Bound states of a network with eleven attractive vertices and one lead

The wires are BE, CD, DF, DG, KM, MN of length 2; AB, AC, EH, FG, GI, HJ, HK, KL of length 3. A half-infinite lead starts at J. A continuous ψ has the energy ∫ψ′² + Σαψ(vertex)², with α = −3/2 at C, F and M; α = −1 at A, B, I, J, K and N; α = −1/2 at E and L; α = 0 at D, G and H. Count the levels λ = −κ² below the continuum, and bound them.

Bounds on λ and κ are rounded outwards (lower ones down, upper ones up), and for the supersolution κ coth κℓ is rounded down and κ/sinh κℓ up. Percentages and factors come from the printed bounds, and are rounded up.

For given vertex values, named after the vertices, the least energy is approached with ψ linear on the wires and nearly constant on the leads:

−A²/3 − B²/6 − 2C²/3 + 3D²/2 + E²/3 − 2F²/3 + 7G²/6 + H² − 2I²/3 − 2J²/3 + K²/6 − L²/6 − M²/2 − N²/2 − 2AB/3 − 2AC/3 − BE − CD − DF − DG − 2EH/3 − 2FG/3 − 2GI/3 − 2HJ/3 − 2HK/3 − 2KL/3 − KM − MN
= −(2/3)(I + G/2)² − (2/3)(J + H/2)² − (1/6)(L + 2K)² − (1/2)(N + M)² − (1/3)(A + B + C)² + (1/6)(B + 2C − 3E)² − (C + D/2 − E)² − (1/6)(E + 3D + 2H)² − (2/3)(F + 3D/4 + G/2)² + (3/2)(G − D/6)² + (43/12)(D + 12H/43)² + (401/258)(H − 86K/401)² + (611/802)(K − 401M/611)² − (401/1222)M².

With nine negative squares, there are exactly nine negative levels.

Cutting every wire at its midpoint lowers all levels, and forcing ψ = 0 at a vertex's neighbours raises the lowest. Either way, each attractive vertex is left at the centre of a star, whose κ solves one equation.

vertex | cut star | pinned star
A | κ[2 tanh(3κ/2)] = 1, κ ≤ 0.661 | κ[2 coth(3κ)] = 1, κ ≥ 0.429
B | κ[tanh(κ) + tanh(3κ/2)] = 1, κ ≤ 0.714 | κ[coth(2κ) + coth(3κ)] = 1, κ ≥ 0.323
C, F | κ[tanh(κ) + tanh(3κ/2)] = 3/2, κ ≤ 0.93 | κ[coth(2κ) + coth(3κ)] = 3/2, κ ≥ 0.692
E | κ[tanh(κ) + tanh(3κ/2)] = 1/2, κ ≤ 0.475 | unbound: Σ1/ℓ = 5/6 ≥ 1/2
I | κ[tanh(3κ/2)] = 1, κ ≤ 1.082 | κ[coth(3κ)] = 1, κ ≥ 0.994
J | κ[1 + tanh(3κ/2)] = 1, κ ≤ 0.587 | κ[1 + coth(3κ)] = 1, κ ≥ 0.47
K | κ[tanh(κ) + 2 tanh(3κ/2)] = 1, κ ≤ 0.544 | unbound: Σ1/ℓ = 7/6 ≥ 1
L | κ[tanh(3κ/2)] = 1/2, κ ≤ 0.661 | κ[coth(3κ)] = 1/2, κ ≥ 0.429
M | κ[2 tanh(κ)] = 3/2, κ ≤ 0.991 | κ[2 coth(2κ)] = 3/2, κ ≥ 0.643
N | κ[tanh(κ)] = 1, κ ≤ 1.2 | κ[coth(2κ)] = 1, κ ≥ 0.957

So −1.44 ≤ λ₁ ≤ −0.988.

For given vertex values, the least energy plus κ²∫ψ² is a quadratic form. Its matrix Q has the diagonal α + κ×(leads) + Σκ coth κℓ and the off-diagonals −κ/sinh κℓ. At κ = 1.07, (κ coth κℓ, κ/sinh κℓ) is (1.100, 0.256) for ℓ = 2; (1.073, 0.087) for ℓ = 3. Rounded down and applied to (1, 1, 1, 1, 1, 1, 1, 1, 2, 1, 3, 1, 21, 54), Q gives

A: 1.146×1 − 0.087×(1 + 1) = 0.972
B: 1.173×1 − 0.087×1 − 0.256×1 = 0.83
C: 0.673×1 − 0.087×1 − 0.256×1 = 0.33
D: 3.300×1 − 0.256×(1 + 1 + 1) = 2.532
E: 1.673×1 − 0.256×1 − 0.087×1 = 1.33
F: 0.673×1 − 0.256×1 − 0.087×1 = 0.33
G: 3.246×1 − 0.256×1 − 0.087×(1 + 2) = 2.729
H: 3.219×1 − 0.087×(1 + 1 + 3) = 2.784
I: 0.073×2 − 0.087×1 = 0.059
J: 1.143×1 − 0.087×1 = 1.056
K: 2.246×3 − 0.087×(1 + 1) − 0.256×21 = 1.188
L: 0.573×1 − 0.087×3 = 0.312
M: 0.700×21 − 0.256×(3 + 54) = 0.108
N: 0.100×54 − 0.256×21 = 0.024

Such a positive vector with no negative row (a supersolution) makes Q positive semidefinite, so λ₁ ≥ −1.1449. In general Q has one negative pivot for each level below −κ². Take the pivots from A to N.

At κ = 1.068 they are 1.14, 1.16, 0.663, 3.20, 1.61, 0.649, 3.20, 3.21, 0.069, 1.14, 2.24, 0.568, 0.667, 6.3×10⁻⁵, and at 1.067 the negative one is N's −0.0013, so −1.1407 ≤ λ₁ ≤ −1.1384.
At κ = 0.999 they are 1.01, 1.03, 0.530, 2.97, 1.47, 0.515, 2.99, 3.01, 0.00065, 1.00, 2.04, 0.499, 0.535, −0.106, and at 0.998 the negative ones are I's −0.00035 and N's −0.11, so −0.9981 ≤ λ₂ ≤ −0.9960.
At κ = 0.772 they are 0.574, 0.592, 0.089, 1.19, 0.917, 0.032, 0.310, 2.33, −0.289, 0.549, 1.41, 0.270, 0.102, −1.33, and at 0.771 the negative ones are G's −0.15, I's −0.055 and N's −1.4, so −0.5960 ≤ λ₃ ≤ −0.5944.
At κ = 0.716 they are 0.472, 0.478, −0.030, 6.76, 0.788, 0.018, 0.225, 2.14, −0.393, 0.438, 1.26, 0.213, −0.010, 12.6, and at 0.715 the negative ones are C's −0.033, G's −0.15, I's −0.077 and M's −0.012, so −0.5127 ≤ λ₄ ≤ −0.5112.
At κ = 0.576 they are 0.227, 0.121, −0.700, 2.35, 0.021, −0.459, 2.17, 0.663, −0.407, 0.122, 0.826, 0.060, −0.470, 0.052, and at 0.575 the negative ones are C's −0.72, F's −0.77, I's −0.41, J's −0.17 and M's −0.27, so −0.3318 ≤ λ₅ ≤ −0.3306.
At κ = 0.559 they are 0.199, 0.057, −1.43, 2.20, −0.238, −0.249, 2.12, 2.02, −0.423, 0.135, 0.865, 0.045, −0.540, 0.0027, and at 0.558 the negative ones are C's −1.5, E's −0.26, F's −0.25, I's −0.42, M's −0.55 and N's −0.0035, so −0.3125 ≤ λ₆ ≤ −0.3113.
At κ = 0.49 they are 0.089, −0.438, −0.022, 10.3, 4.42, −0.379, 1.92, 1.62, −0.485, −0.00017, 7.94, 0.038, −0.226, 0.461, and at 0.489 the negative ones are B's −0.45, C's −0.029, F's −0.38, I's −0.49, J's −0.0021, L's −6.6×10⁻⁵ and N's −0.35, so −0.24010 ≤ λ₇ ≤ −0.23912.
At κ = 0.323 they are −0.137, 0.599, −0.501, 2.14, 0.483, −0.621, 1.58, 1.13, −0.620, −0.318, 0.375, −0.287, −0.503, 0.00099, and at 0.322 the negative ones are A's −0.14, C's −0.50, F's −0.62, I's −0.62, J's −0.32, L's −0.29, M's −0.50 and N's −0.00059, so −0.10433 ≤ λ₈ ≤ −0.10368.
At κ = 0.2 they are −0.255, 0.286, −0.738, 1.90, 0.058, −0.940, 1.39, −0.222, −0.691, 0.023, −8.10, −0.115, −0.415, 0.098, and at 0.199 the negative ones are A's −0.26, C's −0.74, F's −0.95, H's −0.28, I's −0.69, J's −0.074, L's −0.17, M's −0.52 and N's −0.021, so −0.04000 ≤ λ₉ ≤ −0.03960.

Against those upper bounds, κ² of the deepest cut stars overstates the binding energies by at most 27%, 18%, 66%, 70%, a factor of 2.7, 64%, 83%, a factor of 4.3 and a factor of 8.8, and the supersolution, with κ set just above the numerical ground state's, overstates the first by at most 0.58%.